Ground-state bootstrap of an anharmonic well in a magnetic field

A spinless particle of unit mass and charge moves in ℝ², with ħ = 1, in a uniform field B = 2 across the plane. H = ½(p − A)² + V, with A = ½B(−y, x) and
  V = −x² + 0.5x⁴ + 2y² + y⁴ + 0.5x²y − 2y.
Bound the ground energy E₀ on both sides.

Bounds, including those on V and trial energies, are rounded outwards (lower ones down, upper ones up). Widths, growth factors and percentages come from the printed numbers, and keep two significant digits.

Expanded,
  H = 0.5p_x² + 0.5p_y² − xp_y + yp_x + 0.5x⁴ + y⁴ + 0.5x²y − 0.5x² + 2.5y² − 2y.
Means are averaged over the symmetry x → −x with complex conjugation. The equations of motion are
  i[H, x] = p_x + y
  i[H, y] = p_y − x
  i[H, p_x] = p_y − 2x³ − xy + x
  i[H, p_y] = −p_x − 4y³ − 0.5x² − 5y + 2
and stationarity gives
  O = x: ⟨p_x⟩ + ⟨y⟩ = 0
  O = p_y: −⟨p_x⟩ − 4⟨y³⟩ − 0.5⟨x²⟩ − 5⟨y⟩ + 2 = 0
  O = xy: ⟨xp_y⟩ + ⟨yp_x⟩ − ⟨x²⟩ + ⟨y²⟩ = 0
  O = xp_x: ⟨p_x²⟩ + ⟨xp_y⟩ + ⟨yp_x⟩ − 2⟨x⁴⟩ − ⟨x²y⟩ + ⟨x²⟩ = 0
  O = yp_y: ⟨p_y²⟩ − ⟨xp_y⟩ − ⟨yp_x⟩ − 4⟨y⁴⟩ − 0.5⟨x²y⟩ − 5⟨y²⟩ + 2⟨y⟩ = 0
No operator lowers the ground energy, so ⟨O†[H, O]⟩ ≥ 0:
  O = x − iy: −⟨xp_y⟩ + ⟨yp_x⟩ + ⟨x²⟩ + ⟨y²⟩ + 1 ≥ 0
  O = p_x + ip_y: −⟨p_x²⟩ − ⟨p_y²⟩ + 2⟨x³p_y⟩ − 4⟨y³p_x⟩ − 0.5⟨x²p_x⟩ + ⟨xyp_y⟩ − ⟨xp_y⟩ − 5⟨yp_x⟩ + 2⟨p_x⟩ + 3⟨x²⟩ + 6⟨y²⟩ + 0.5⟨y⟩ + 2 ≥ 0
  O = p_x − ip_y: ⟨p_x²⟩ + ⟨p_y²⟩ − 2⟨x³p_y⟩ + 4⟨y³p_x⟩ + 0.5⟨x²p_x⟩ − ⟨xyp_y⟩ + ⟨xp_y⟩ + 5⟨yp_x⟩ − 2⟨p_x⟩ + 3⟨x²⟩ + 6⟨y²⟩ + 0.5⟨y⟩ + 2 ≥ 0
  O = p_x − ix: −⟨p_x²⟩ + ⟨xp_y⟩ − ⟨yp_x⟩ − 2⟨x⁴⟩ − ⟨x²y⟩ + 4⟨x²⟩ + 0.5⟨y⟩ ≥ 0
  O = p_y − iy: −⟨p_y²⟩ + ⟨xp_y⟩ − ⟨yp_x⟩ − 4⟨y⁴⟩ − 0.5⟨x²y⟩ + ⟨y²⟩ + 2⟨y⟩ + 3 ≥ 0
Products of x and p are Weyl-ordered.

The lowest Landau level and V ≥ −0.781, which a sum of squares proves, give E₀ ≥ 0.219. With mixed moments, H equals 0.8 + v†Gv, where the positive pivots of G's Gaussian elimination show that it is a sum of squares:
  v = (ip_y, p_x, y², x², y, ix, 1), G = [0.5, 0.295, 0.167, 0.087, 1.15, −0.5, −0.328; 0.295, 0.5, 0, 0, 0.5, −0.463, 0; 0.167, 0, 1, 0, 0, −0.116, −0.232; 0.087, 0, 0, 0.5, 0.25, −0.06, −0.545; 1.15, 0.5, 0, 0.25, 2.964, −1.06, −0.833; −0.5, −0.463, −0.116, −0.06, −1.06, 0.59, 0.228; −0.328, 0, −0.232, −0.545, −0.833, 0.228, 0.813], pivots ≈ 0.50, 0.33, 0.91, 0.47, 0.011, 0.0031, 0.031
So E₀ ≥ 0.8.

By themselves, squares O†O with O above weight 2 add nothing, since their leading terms can't cancel. They count in the rows that impose both ⟨O†O⟩ ≥ 0 and ⟨O†[H, O]⟩ ≥ 0. The weights are 1 for x and y and 2 for each momentum. The table has the least and greatest ⟨H⟩ that the constraints allow, for all O up to a weight, from exactly checked semidefinite duals. The width between them is relative to E₀ − min V ≈ 2.02.

constraints | free moments | lower | upper | width | seconds
squares only | 16 | 0.83 | none | — | 0.02
both, weight 2 | 13 | 0.83 | 1.54 | 0.35 | 0.04
both, weight 3 | 27 | 1.228 | 1.35 | 0.060 | 0.1
both, weight 4 | 43 | 1.23998 | 1.2454 | 0.0027 | 0.4
both, weight 5 | 70 | 1.24008578 | 1.2400925 | 3.3×10⁻⁶ | 2
both, weight 6 | 99 | 1.24008647 | 1.24008650 | 1.5×10⁻⁸ | 11

A trial state with 46 oscillator states a mode gives E₀ ≤ 1.24008649. With constraints left out at weight 4, each bound's distance from the opposite end of the best interval, [1.24008647, 1.24008649], grows by the factor in brackets:

restriction | lower | upper
momenta appear in no product | 1.214 (×240) | 1.53 (×55)
no product of two momenta | 1.23911 (×9.2) | 1.2489 (×1.7)
no O above weight 2 mixes variables | 1.2382 (×18) | 1.267 (×5.1)
⟨O†[H, O]⟩ ≥ 0 only to weight 3, stationarity kept | 1.229 (×100) | 1.35 (×21)
⟨O†O⟩ only to weight 3 | 1.2337 (×60) | 1.302 (×12)

With ⟨H⟩ at most the trial state's energy, the constraints bound other means, beside uncertified values.

mean of | certified at weight 4 | an optimum with squares only
L = xp_y − yp_x | [0.2726, 0.2748] | 0.61
x² + y² | [0.7707, 0.7728] | 1.20
y | [0.27833, 0.27849] | 0.24
x² − y² | [0.2803, 0.2826] | 0.74
(x² + y²)² | [1.0770, 1.0807] | 1.48

The trial states (x + iy)ᵐ exp(−(x² + y²)/4v) have energies
  m = 0: 0.25/v + 2v + 4.5v² ≤ 1.781 at v = 0.24
  m = 1: 0.5/v − 1 + 4v + 13.5v² ≤ 2.807 at v = 0.22
At B = 0, weight 4 and a trial state put the ground energy in [0.976126, 0.976213], so the diamagnetic shift is in [0.2638734, 0.2639605]. Keeping the zero-field state adds B²⟨x² + y²⟩/8 ≈ 0.410, which is 55% above the shift's upper bound. In other fields, at weight 4:

B | E₀ | ⟨xp_y − yp_x⟩
1 | [1.0450, 1.0516] | [0.1273, 0.1342]
3 | [1.5324, 1.5374] | [0.423, 0.441]
4 | [1.8921, 1.8983] | [0.604, 0.633]